Sharing the kinetic energy among the terms of the potential −10/r − 2/√r + r² in two dimensions

In the continuum in two dimensions, H = −∇² + V(r) (ħ = 1, mass ½), with V(r) = −10/r − 2/√r + r². Bound the lowest level E for |m| = 1, |m| = 2 and |m| = 4 by splitting H into three one-term problems. Errors, in brackets, are relative to the kinetic energy.

Bounds are rounded outwards (lower ones down, upper ones up), and the scaled levels ε are rounded down. Errors come from the printed numbers.

Give each term a share x of T = −∇². The lowest level of a sum is at least the sum of the lowest levels, which by scaling are 100ε/x for −10/r, 2^(4/3) ε/x^(1/3) for −2/√r and √x ε for r². Each ε is the level for coefficients of unit size. It depends on λ, where the centrifugal term is (λ² − ¼)/r². For −1/r, ε = −1/(1 + 2λ)². For r², ε = 2 + 2λ. Validated node counts bound ε from below in the other cases. The best shares make ⟨T⟩ equal in the pieces' own ground states. Next, λ²/r² can have its own shares y, so that a piece's kinetic part is proportional to x(−d²/dr² − 1/(4r²)) + yλ²/r², and its own λ is λ√(y/x). The best y make the pieces agree on ⟨1/r²⟩ too. Moments are uncertified, as is a piece's slack, which is its energy in the true state minus its lowest level. Errors are measured from the middle of the true level's interval.

For |m| = 1, λ = 1, and the true level has −13.63828 < E < −13.63827, ⟨T⟩ ≈ 13.2 and ⟨1/r²⟩ ≈ 8.71. With ε = −1/9, −0.34284 and 4, equal shares give −33.33 − 1.25 + 2.31, or E ≥ −32.3 (141%), and ⟨T⟩ ≈ 100, 1.25 and 3.46. Shares 0.9198, 0.057 and 0.0232 give −12.0799 − 2.2448 + 0.6093, or E ≥ −13.716 (0.59%), with ⟨T⟩ ≈ 13.1, 13.1 and 13.1, and ⟨1/r²⟩ ≈ 8.76, 8.09 and 6.57. With both kinds of share:
term | x | y | own λ | ε | level | ⟨1/r²⟩ | share of slack
−10/r | 0.878 | 0.9379 | 1.0335 | −0.106303 | −12.1074 | 8.70 | 12%
−2/√r | 0.072 | 0.0489 | 0.82412 | −0.370069 | −2.2415 | 8.69 | 3%
r² | 0.05 | 0.0132 | 0.51381 | 3.02761 | 0.6770 | 8.70 | 85%
This sums to E ≥ −13.672 (0.26%), so y removes 57% of the error. The radial function r exp(−½r/b) has ⟨H⟩ ≈ 0.25/b² − 3.333333/b − 1.107784/√b + 20b². At b = 0.137 that is 13.31984 − 24.33090 − 2.99292 + 0.37538, so E ≤ −13.6286 (0.073%).

For |m| = 2, λ = 2, and the true level has −4.17762 < E < −4.17761, ⟨T⟩ ≈ 7.18 and ⟨1/r²⟩ ≈ 1.38. With ε = −0.04, −0.248875 and 6, equal shares give −12.0000 − 0.9045 + 3.4641, or E ≥ −9.45 (73%), and ⟨T⟩ ≈ 36.0, 0.904 and 5.20. Shares 0.7509, 0.0711 and 0.178 give −5.327 − 1.514 + 2.531, or E ≥ −4.31 (1.8%), with ⟨T⟩ ≈ 7.09, 7.10 and 7.11, and ⟨1/r²⟩ ≈ 1.42, 1.35 and 1.19. With both kinds of share:
term | x | y | own λ | ε | level | ⟨1/r²⟩
−10/r | 0.556 | 0.7997 | 2.3986 | −0.0297555 | −5.3517 | 1.38
−2/√r | 0.074 | 0.0693 | 1.9354 | −0.25305 | −1.5188 | 1.38
r² | 0.37 | 0.131 | 1.1900 | 4.38009 | 2.6643 | 1.38
This sums to E ≥ −4.207 (0.41%), so y removes 78% of the error. The radial function r² exp(−½(r/b)^1.2) has ⟨H⟩ ≈ 0.601934/b² − 3.094187/b − 1.089182/√b + 16.2098b². At b = 0.289 that is 7.20698 − 10.70653 − 2.02606 + 1.35386, so E ≤ −4.1717 (0.082%).

For |m| = 4, λ = 4, and the true level has 3.27889 < E < 3.27890, ⟨T⟩ ≈ 6.92 and ⟨1/r²⟩ ≈ 0.361. With ε = −1/81, −0.170467 and 10, equal shares give −3.704 − 0.620 + 5.774, or E ≥ 1.45 (26%), and ⟨T⟩ ≈ 11.1, 0.620 and 8.66. Shares 0.423, 0.0546 and 0.5224 give −2.919 − 1.132 + 7.228, or E ≥ 3.17 (1.6%), with ⟨T⟩ ≈ 6.90, 6.91 and 6.92, and ⟨1/r²⟩ ≈ 0.383, 0.374 and 0.346. With both kinds of share:
term | x | y | own λ | ε | level | ⟨1/r²⟩
−10/r | 0.19 | 0.463 | 6.2442 | −0.00549649 | −2.89289 | 0.362
−2/√r | 0.036 | 0.0581 | 5.0816 | −0.148146 | −1.13057 | 0.362
r² | 0.774 | 0.4789 | 3.1464 | 8.29277 | 7.29575 | 0.361
This sums to E ≥ 3.2722 (0.097%), so y removes 94% of the error. The radial function r⁴ exp(−½(r/b)^1.6) has ⟨H⟩ ≈ 2.492684/b² − 3.468514/b − 1.16738/√b + 10.1225b². At b = 0.6 that is 6.92412 − 5.78086 − 1.50708 + 3.64410, so E ≤ 3.2803 (0.020%).